O(4) quantum rotors on the star lattice

Each site of the infinite star lattice (the 3.12.12 tiling, whose triangles are joined by link bonds) has a unit vector n with 4 components, whose squared angular momentum L² has levels l(l + 2). A site has 2 triangle bonds and 1 link bond.
H = ½ Σ L_i² − 4 Σ_triangle n_i·n_j − 2 Σ_link n_i·n_j.
Bound the ground-state energy per site, e.

Bounds are rounded outwards (lower ones down, upper ones up). Gaps come from the printed bounds.

Write the coupling as −5n·γn, where the matrix γ has 0.4 on triangle bonds and 0.2 on link bonds. Then −1 ≤ γ ≤ 1, and dropping L² gives e ≥ −5. Next give each bond the share |γ_ij| of its ends' kinetic energy. Its ground state is rotation invariant, and there it is |γ_ij| times the pendulum L² − 10 cos θ, with cos θ = n_i·n_j, which is tridiagonal on the zonal harmonics C_l, since cos θ C_l = ((l + 2)C_(l+1) + l C_(l−1))/(2l + 2). Its off-diagonal entries are negative, so putting any positive numbers in place of the C_l bounds it by the least ratio of a row's value to its C_l. Successive ratios C_l/C_(l−1) = 0.463, 0.296, 0.203, 0.177, 1, 1, … give at least −4.63. The shares add up to ½ per site, so e ≥ −2.315.

Completing a square gives L_i² ≥ div F_i − F_i² for any tangent field F_i. For a matrix B = b(γ), let F_i be the part of (Bn)_i tangent to the sphere, and s = n_i·(Bn)_i. Then L_i² ≥ 3(B_ii − s) + s² − (Bn)_i², and s² − 3s ≥ −9/4. What is left of H is a quadratic form in unit vectors, which its extreme eigenvalue bounds, so
e ≥ (3/2) tr b − 9/8 − ½ max(b² + 10γ),
with the trace taken per site and the maximum over −1 ≤ γ ≤ 1. Closed walks, with steps u = 0.4 and v = 0.2, give tr γ² = 2u² + v² = 0.36, tr γ³ = 2u³ = 0.128, tr γ⁴ = 6u⁴ + 8u²v² + v⁴ = 0.2064, tr γ⁵ = 10u⁵ + 10u³v² = 0.128 and tr γ⁶ = 22u⁶ + 48u⁴v² + 18u²v⁴ + v⁶ = 0.143936, while tr γ = 0.
b = 2.73 − 1.83γ has tr b = 2.73 and b² + 10γ = 7.4529 + 0.0082γ + 3.3489γ² ≤ 10.81, so e ≥ −2.435.
b = 3.15 − 1.87γ − 0.73γ² has tr b = 2.8872 and b² + 10γ = 9.9225 − 1.781γ − 1.1021γ² + 2.7302γ³ + 0.5329γ⁴ ≤ 10.303, so e ≥ −1.946.
b = 3.19 − 1.67γ − 0.69γ² − 0.33γ³ has tr b = 2.89936 and b² + 10γ = 10.1761 − 0.6546γ − 1.6133γ² + 0.1992γ³ + 1.5783γ⁴ + 0.4554γ⁵ + 0.1089γ⁶ ≤ 10.25, so e ≥ −1.901.
The spherical model's b = √(10 − 10γ) has tr b ≥ 2.9154 by Gauss quadrature, so e ≥ −1.752, which is the spin-wave energy less 9/8, but for rounding and the error of that quadrature.

From above, independent rotors with |ψ|² = exp(κ cos θ) have ⟨cos θ⟩ = m(κ) = I₂(κ)/I₁(κ) and energy (3/8)κm − 5m². At κ = 5.1, m = 0.72435 and e ≤ −1.238. If |ψ|² is the distribution of the directions of correlated Gaussian vectors, the bound is only −1.213.

The table collects the lower bounds, by the degree of b. Gaps to −1.238 are relative to the best trial state's |e|, 1.238.
method | e ≥ | gap | seconds
single bonds | −2.315 | 87% | –
degree 1 | −2.435 | 97% | 0.006
degree 2 | −1.946 | 57% | 0.009
degree 3 | −1.901 | 54% | 0.01
degree 5 | −1.805 | 46% | 0.02
degree 8 | −1.769 | 43% | 0.09
square root | −1.752 | 42% | 0.1
So −1.752 ≤ e ≤ −1.238. Second-order perturbation theory gives −(16 + 1/2 × 4)/12 ≈ −1.500, which isn't excluded. Spin waves give −5 + 3/2 × 2.916 ≈ −0.63, above a trial state.

With N components, the coupling scaled as N(N − 1), and the better lower bound's gap relative to the size of the upper bound:
N | factor | e ≥ (bonds) | e ≥ (square root) | e ≤ | state | gap
2 | 1/6 | −0.414 | −0.364 | −0.249 | product | 46%
3 | 1/2 | −1.184 | −0.939 | −0.660 | product | 42%
5 | 5/3 | −3.81 | −2.81 | −2.10 | Gaussian | 34%
9 | 6 | −13.39 | −9.44 | −8.06 | Gaussian | 17%
16 | 20 | −44.04 | −30.34 | −27.81 | Gaussian | 9.1%
32 | 248/3 | −180.52 | −122.60 | −117.39 | Gaussian | 4.4%